Ground-state bootstrap of coupled anharmonic modes

On the whole of ℝ², with ħ = 1, H = ½(p_x² + p_y²) + V and
  V = 0.5x² + x⁴ + 0.5y⁴ + 0.25x − 0.1x²y − 0.1xy².
Bound the ground energy E₀ on both sides.

Bounds, including derived ones, are rounded outwards (lower ones down, upper ones up). Widths and growth factors come from the printed numbers, and keep two significant digits.

The partial derivatives of V are
  V_x = 4x³ − 0.2xy − 0.1y² + x + 0.25
  V_y = 2y³ − 0.1x² − 0.2xy
Stationarity, ⟨[H, O]⟩ = 0, gives
  O = xp_x: ⟨p_x²⟩ = 4⟨x⁴⟩ − 0.2⟨x²y⟩ − 0.1⟨xy²⟩ + ⟨x²⟩ + 0.25⟨x⟩
  O = yp_y: ⟨p_y²⟩ = 2⟨y⁴⟩ − 0.1⟨x²y⟩ − 0.2⟨xy²⟩
  O = p_x: 4⟨x³⟩ − 0.2⟨xy⟩ − 0.1⟨y²⟩ + ⟨x⟩ + 0.25 = 0
  O = p_y: 2⟨y³⟩ − 0.1⟨x²⟩ − 0.2⟨xy⟩ = 0
So E₀ = ⟨ε⟩, with ε = 3x⁴ + 1.5y⁴ − 0.25x²y − 0.25xy² + x² + 0.375x.

Every state has ⟨O†O⟩ ≥ 0, and the ground state also has ⟨O†[H, O]⟩ ≥ 0, as O cannot lower its energy. For O = ∂_x + W, with a polynomial W, these are ⟨P⟩ ≥ 0 and ⟨N⟩ ≥ 0, where
  P = xV_x + W² − W_x, N = ½V_xx − 2WV_x + 0.5|∇W|², and likewise in the other variables.

From below:
  O = ∂_x + 0.1 + 1.5x − 0.1x² − 0.1y²: P₁ = 4.01x⁴ + 0.02x²y² + 0.01y⁴ − 0.3x³ − 0.2x²y − 0.4xy² + 3.23x² − 0.02y² + 0.75x − 1.49
  O = ∂_y + y − 0.1x²: P₂ = 0.01x⁴ + 2y⁴ − 0.3x²y − 0.2xy² + y² − 1
  ε − 0.5P₁ − 0.5P₂ = 0.99x⁴ − 0.01x²y² + 0.495y⁴ + 0.15x³ + 0.05xy² − 0.615x² − 0.49y² + 1.245
This equals 0.97 + vᵀGv, where the positive pivots of G's Gaussian elimination show that it is a sum of squares:
  v = (y², x², x, 1), G = [0.495, −0.005, 0.025, −0.245; −0.005, 0.99, 0.075, −0.34; 0.025, 0.075, 0.065, 0; −0.245, −0.34, 0, 0.275], pivots ≈ 0.50, 0.99, 0.058, 0.0098
Hence E₀ ≥ 0.97.

From above:
  O = ∂_x + 2.5x: N₃ = −20x⁴ + x²y + 0.5xy² + x² − 1.25x − 0.1y + 3.625
  O = ∂_y + 2.1y: N₄ = −8.4y⁴ + 0.42x²y + 0.84xy² + 3y² − 0.1x + 2.205
  −ε − 0.22N₃ − 0.24N₄ + 0.04V_x + 0.01V_y = 1.4x⁴ + 0.516y⁴ + 0.16x³ − 0.0708x²y − 0.0616xy² + 0.02y³ − 1.221x² − 0.01xy − 0.724y² − 0.036x + 0.022y − 1.3167
This equals −1.87 + vᵀGv:
  v = (y², x², y, x, 1), G = [0.516, 0, 0.01, −0.0308, −0.37; 0, 1.4, −0.0354, 0.08, −0.62; 0.01, −0.0354, 0.016, −0.005, 0.011; −0.0308, 0.08, −0.005, 0.019, −0.018; −0.37, −0.62, 0.011, −0.018, 0.5533], pivots ≈ 0.52, 1.4, 0.015, 0.012, 0.012
Hence E₀ ≤ 1.87.

Give weight 1 to x and y and weight 2 to each momentum. Both conditions, for all O up to a total weight, and stationarity, for products of two such O, form a semidefinite program in the moments. Its least and greatest ⟨H⟩ bound E₀, and its duals are checked exactly. The width between the bounds is relative to the zero-point energy, E₀ − min V ≈ 1.36.

constraints | free moments | lower | upper | width | seconds
⟨V⟩ with position moments only | 14 | −0.0288 | none | — | 0.01
weight 2, without ⟨O†[H, O]⟩ ≥ 0 | 11 | 1.02 | none | — | 0.02
weight 2 (8 operators) | 17 | 1.02 | 1.84 | 0.60 | 0.03
weight 3 (16 operators) | 35 | 1.3247 | 1.360 | 0.026 | 0.09
weight 4 (30 operators) | 52 | 1.327514 | 1.32805 | 3.9×10⁻⁴ | 0.4
weight 5 (50 operators) | 85 | 1.32752607 | 1.32752671 | 4.7×10⁻⁷ | 2
weight 6 (80 operators) | 115 | 1.32752609 | 1.32752610 | 7.4×10⁻⁹ | 9

Trial states give E₀ ≤ 1.32771 (Hartree product) and E₀ ≤ 1.32752610 (44 oscillator states a variable). The bootstrap's upper bound passes the first at weight 5.

With constraints left out at weight 4, each bound's distance from the opposite end of the best interval, [1.32752609, 1.32752610], grows by the factor in brackets:

restriction | lower | upper
momenta appear in no product | 1.3203 (×600) | 1.84 (×980)
⟨O†O⟩ only without momenta | 1.09 (×20000) | 1.406 (×150)
⟨O†[H, O]⟩ ≥ 0 only to weight 3, stationarity kept | 1.3248 (×230) | 1.360 (×62)
⟨O†O⟩ only to weight 3 | 1.3249 (×220) | 1.3376 (×19)
no O of weight 4 acts on y | 1.3259 (×130) | 1.346 (×35)

The same constraints bound other means. The further columns are uncertified.

mean of | certified at weight 4 | a loose optimum at weight 2, without ⟨O†[H, O]⟩ ≥ 0 | Hartree product state
x | [−0.05688, −0.05665] | −0.041 | −0.057
y | [0.01333, 0.01392] | 0.011 | 0.014
x² | [0.25946, 0.25983] | 0.33 | 0.26
y² | [0.3605, 0.3616] | 0.50 | 0.36
xy | [−0.00123, −0.00096] | −0.0012 | −0.00077
x⁴ | [0.18559, 0.18579] | 0.11 | 0.19
p_x² | [0.98884, 0.98923] | 0.76 | 0.99

The covariance of x and y is in [−0.00048, −0.00016], so they are anticorrelated. The variance of y is at least 0.36, so the dipole sum rule makes its polarizability at least 4 × 0.36² ≥ 0.518. The harmonic approximation min V + ½Σω, with min V ≈ −0.029 and ω ≈ 0.29, 1.24, gives 0.736, which is provably too low.